Sums of squares for a spin-½ chain with XXX, XZ, ZX and ZZ terms

Each site n ∈ ℤ has a spin ½, with Pauli matrices Xₙ, Yₙ, Zₙ, and

H = Σₙ [XₙXₙ₊₁Xₙ₊₂ + 0.75 (XₙZₙ₊₁ + ZₙXₙ₊₁) − ZₙZₙ₊₁].

Bound the ground-state energy per site, e, by writing H as a constant plus squares.

Bounds are rounded outwards (lower ones down, upper ones up), but values after ≈ are rounded to the nearest. Gaps come from the printed numbers.

Term by term, e ≥ −3.5. Anticommuting terms do better, with a term shared among its translates where that helps: (X₁X₂X₃ + 0.375Z₂X₃ + 0.375Z₃X₄ − Z₃Z₄)² = 2.28125 and (0.375X₁Z₂ + 0.375X₂Z₃)² = 0.28125, so e ≥ −√2.28125 − √0.28125 ≥ −2.041.

A square A†A has a nonnegative mean, and a Pauli string's lies in [−1, 1]. Write ≃ for equality once summed over translates.
A = 7 + 3X₁Z₂ − 4Z₁Z₂ + 3X₂Z₃ + 4X₂X₃X₄ has A†A = 99 + 42X₁Z₂ − 56Z₁Z₂ + 42X₂Z₃ + 56X₂X₃X₄ ≃ 99 + 84X₁Z₂ − 56Z₁Z₂ + 56X₁X₂X₃.
B = 7 + 3Z₂X₃ + 3Z₃X₄ − 4Z₃Z₄ + 4X₁X₂X₃ has B†B = 99 + 42Z₂X₃ + 42Z₃X₄ − 56Z₃Z₄ + 56X₁X₂X₃ ≃ 99 + 84Z₁X₂ − 56Z₁Z₂ + 56X₁X₂X₃.
The summand of H is then ≃ (1/112) A†A + (1/112) B†B − 99/56, so e ≥ −99/56 ≈ −1.7679.

Matrix-product states of bond dimension χ give e ≤ −1.651 (χ = 2), −1.665 (χ = 4) and −1.666 (χ = 8 to 32). From its unrounded means, the best has ⟨A†A⟩ = 5.7 and ⟨B†B⟩ = 5.7. With their weights these contribute 0.051 + 0.051 = 0.102, which up to rounding is its excess over −99/56. The best product state found has −1.6045, which puts the correlation energy at about 0.0615. Gaps to −1.666 below are fractions of that.

A semidefinite program finds the best squares built from all strings, of limited length, in a window of sites, with leftover terms of H bounded by their size:

most factors | most sites spanned | window | strings | e ≥ | gap | time
1 | 1 | 4 | 13 | −2.803 | 18× | 0.02 s
1 | 1 | 12 | 37 | −2.803 | 18× | 0.03 s
2 | 2 | 4 | 40 | −1.740 | 120% | 0.04 s
2 | 2 | 10 | 112 | −1.719 | 86% | 0.4 s
2 | 3 | 6 | 100 | −1.714 | 78% | 0.3 s
3 | 3 | 4 | 112 | −1.727 | 99% | 0.2 s
3 | 3 | 6 | 208 | −1.705 | 63% | 3 s
2 | 3 | 10 | 184 | −1.700 | 55% | 3 s

So −1.700 ≤ e ≤ −1.666. The lower bound comes from the row (2, 3, 10), by a separate certificate that is not printed. The row (2, 3, 6) falls from −1.714 to −1.719 when the squares may not use Xₙ anywhere, −1.718 without Yₙ, −1.717 without XₙXₙ₊₁, −1.717 without XₙYₙ₊₁, −1.717 without YₙXₙ₊₁, −1.716 without XₙZₙ₊₁, −1.716 without ZₙXₙ₊₁ and −1.715 without ZₙYₙ₊₁. Other strings, which it uses no more than these, were not tested.

uncertified mean | best row's optimum | trial state
XₙXₙ₊₁Xₙ₊₂ | −0.490 | −0.481
XₙZₙ₊₁ | −0.392 | −0.412
ZₙXₙ₊₁ | −0.392 | −0.412
ZₙZₙ₊₁ | 0.621 | 0.567